20 particles with the Riesz repulsion 1/r⁹ in a periodic 3D cell

20 identical classical particles lie in a periodic cell of volume 20, which is the primitive cell of an fcc lattice. They and their images interact by v(r) = 1/r⁹. Enclose e₀, the least value of the energy per particle e.

Bounds are rounded outwards (lower ones down, upper ones up). Gaps come from the printed bounds.

The edges are 3.047, 3.047, 3.047, and the wave exp(2πik·x) with indices (n₁ n₂ n₃) has k² = q/18.566, where q = 3n₁² + 3n₂² + 3n₃² − 2n₁n₂ − 2n₁n₃ − 2n₂n₃. Take Ewald's split v = s + w with s = ∫ exp(−τr²) τ^(7/2) dτ/Γ(9/2) over τ > π, and let a hat denote the Fourier transform. Then e = b + ½ Σ s(r) + ½ Σ m ŵ(k). The first sum is over a particle's partners and images, averaged over particles, and the second over k ≠ 0, with m = |Σ exp(2πik·x)|²/400. The constant is b = [ŵ(0) − w(0)]/2 = 0.825. Both sums are nonnegative, so e₀ ≥ 0.82.

A Bravais lattice fits if its reciprocal basis has integer indices with determinant ±20. The best found are:
basis | q | first three r (partners) | ½ Σ s | ½ Σ m ŵ | e, at most
(1 1 3) (3 1 1) (1 −2 1) | 19, 19, 24 | 1.011 (2), 1.066 (4), 1.19 (4) | 1.55 | 0.26 | 2.64
(1 −1 −2) (2 −1 1) (2 3 1) | 20, 20, 20 | 0.987 (2), 1.055 (2), 1.077 (2) | 1.70 | 0.27 | 2.80
(1 1 3) (2 −1 1) (2 3 1) | 19, 20, 20 | 0.999 (2), 1.044 (2), 1.055 (2) | 1.70 | 0.27 | 2.80
(1 −2 0) (1 0 −2) (3 2 2) | 19, 19, 19 | 1.011 (6), 1.328 (6), 1.493 (2) | 1.98 | 0.29 | 3.10
The best of 304 numerical descents is lower by 0.15. A particle's nearest partners average 1.8 at 1.02, 3 at 1.10–1.11, 1.2 at 1.13, 4.8 at 1.15 and 1.2 at 1.19, and its verified energy gives e₀ ≤ 2.49.

Following Delsarte and Yudin, move a function g(x) = Σ g_k cos(2πk·x)/20 from the first sum to the second. Both stay nonnegative if g lies below s summed over images and g_k ≥ −ŵ(k), and the bound rises by [g₀ − g(0)]/2. Linear programs find g, and Taylor bounds on boxes prove the inequality. Gaps are relative to the 1.67 between b and the upper bound. Unused waves have g_k = 0, so their ½ Σ m ŵ is dropped, which is listed for the best trial on the same scale. The relaxed (dual) optimum can give an unused wave an impossible m ≤ −0.002, and the first with k² < 5.5 is named.
q up to | waves | lower bound | gap | dropped | violated | seconds
4 | 14 | 1.13 | 81% | 15% | m(2 1 1) = −0.23 | 0.2
12 | 58 | 1.79 | 42% | 13% | m(2 2 0) = −0.43 | 0.3
20 | 112 | 1.92 | 34% | 8.2% | m(4 3 2) = −0.039 | 0.4
44 | 330 | 2.14 | 21% | under 0.1% | m(4 4 4) = −0.29 | 0.8
68 | 608 | 2.19 | 18% | under 0.1% | m(6 5 4) = −0.021 | 4.9
88 | 892 | 2.19 | 18% | under 0.1% | m(7 4 4) = −0.0087 | 8.1
So 2.19 ≤ e₀ ≤ 2.49.

Some waves of the best certificate, with m averaged over those related by symmetry (uncertified; 0 means zero within the solvers' tolerance):
indices | number | q | k | ŵ | ŵ + g_k | m, relaxed | m, trial
(1 1 1) | 8 | 3 | 0.402 | 2.43 | 6.66 | 0 | 0.0017
(1 1 0) | 6 | 4 | 0.464 | 1.94 | 5.34 | 0 | 0.00037
(2 1 1) | 12 | 8 | 0.656 | 0.819 | 2.14 | 0 | 9×10⁻⁵
(2 2 1) | 24 | 11 | 0.770 | 0.439 | 0.956 | 0 | 0.0044
(2 2 2) | 8 | 12 | 0.804 | 0.358 | 0.683 | 0 | 0.00088
(2 2 0) | 6 | 16 | 0.928 | 0.160 | 0.11 | 0 | 0.025
(3 2 2) | 24 | 19 | 1.012 | 0.0886 | 0 | 0.011 | 0.068
(3 2 1) | 24 | 20 | 1.038 | 0.0729 | 0 | 0.096 | 3×10⁻⁵
(3 3 2) | 24 | 24 | 1.137 | 0.0336 | 0 | 0.19 | 0.18
(3 3 1) | 24 | 27 | 1.206 | 0.0189 | 0 | 0.15 | 0.19
(3 3 3) | 8 | 27 | 1.206 | 0.0189 | 0 | 0.21 | 0.24
(4 2 2) | 12 | 32 | 1.313 | 0.00731 | 0 | 0.15 | 0.099
Over all waves, and from unrounded values, the trial's ½ Σ (ŵ + g_k) m is 52% of the gap, with 18% from (2 2 1), and its pairs' s − g is the rest.

The infinite fcc crystal has e = 2.21. That lies within the enclosure, so no frustration is proved.